Glauber dynamics of the hard-core gas on the square lattice

Every site of the square lattice (each site has 4 neighbours) has a particle (●) or none (○). A configuration's weight has a factor 0 per bond with both ends occupied and 1/3 per particle. At rate 1 each site is redrawn given the rest. Bound the generator's least nonzero decay rate Δ, for all large periodic systems whose sides are multiples of 6 cells.

All bounds and ranges are rounded outwards (lower limits down, upper ones up). The percentage width comes from the printed bounds.

Dobrushin's bound. A one-site difference between two coupled copies heals at rate 1. It spreads to a neighbour no faster than its influence, the total variation by which it changes that neighbour's law. So Δ ≥ 1 − Σ influence. Throughout, outside neighbours are treated as independent, even if shared or adjacent, which only adds cases. A site's law, as one neighbour (the partner) changes, with one row for each value of its odds:
other neighbours | odds ●:○ without the partner | P(●) if the partner is ●, ○ | influence
●●● | 0:1 | 0, 0 | 0
○○○ | 1:3 | 0, 1/4 | 1/4
Here 1 − (4·1/4) is 0, so it fails.

Pairs. Minus the generator is a sum H of projectors hₓ = 1 − (conditional average over site x), which commute unless adjacent, so H² ≥ H + Σ{h,h′} over bonds. Also {h,h′} ≥ −c(h + h′), with c the two sites' maximal correlation given the rest. The largest distinct values:
their odds without each other | joint weights | c²
1:3, 1:3 | [[0,1], [1,3]] | 1²/(1·4·1·4) = 1/16
So the largest c equals the largest influence, and this gains nothing on Dobrushin.

Clusters. A semidefinite program shares the products in H² among the bonds and the connected sets of k sites, so that each set's Σb{h,h′} + Σah is ≥ 0 for every boundary. Then Δ ≥ 1 − Σa, summed over the sets that contain a site.
k | shapes | boundary cases | Δ ≥ (each a constant) | Δ ≥ (each a depends on the neighbours) | unknowns in the latter | seconds
2 | 1 | 2 | none | none | 1 | 0.01
3 | 1 | 7 | 0.124 | 0.124 | 5 | 0.01
4 | 3 | 23 | 0.219 | 0.219 | 14 | 0.03
5 | 4 | 72 | 0.296 | 0.296 | 36 | 0.1
Without the positive products of non-neighbours, k = 5 gives 0.0671.

Upper bound. Δ ≤ ⟨H²⟩/⟨H⟩ for any test function. Take Σεₓuₓ, with u = 1, 0 on ●, ○ and ε alternating in sign. With dₓ = hₓuₓ, the ratio is 1 + 2Σ_bonds Re(ε*ε′)⟨dd′⟩/Σ_sites |ε|²⟨d²⟩. Each average lies between its extremes over all boundary conditions of a surrounding patch:
patch | ⟨d²⟩ | ⟨dd′⟩ | Δ ≤
8 sites (0.01 s) | 0.071 to 0.188 | 0.0095 to 0.0376 | 0.798
10 sites (0.01 s) | 0.071 to 0.17 | 0.0095 to 0.0376 | 0.777
14 sites (0.02 s) | 0.071 to 0.122 | 0.0095 to 0.0285 | 0.689
20 sites (0.4 s) | 0.086 to 0.122 | 0.0101 to 0.0168 | 0.669
Per cell, the last is 1 + (−4·0.0101)/(0.122). So 0.296 ≤ Δ ≤ 0.669, a width of 56% of the upper bound.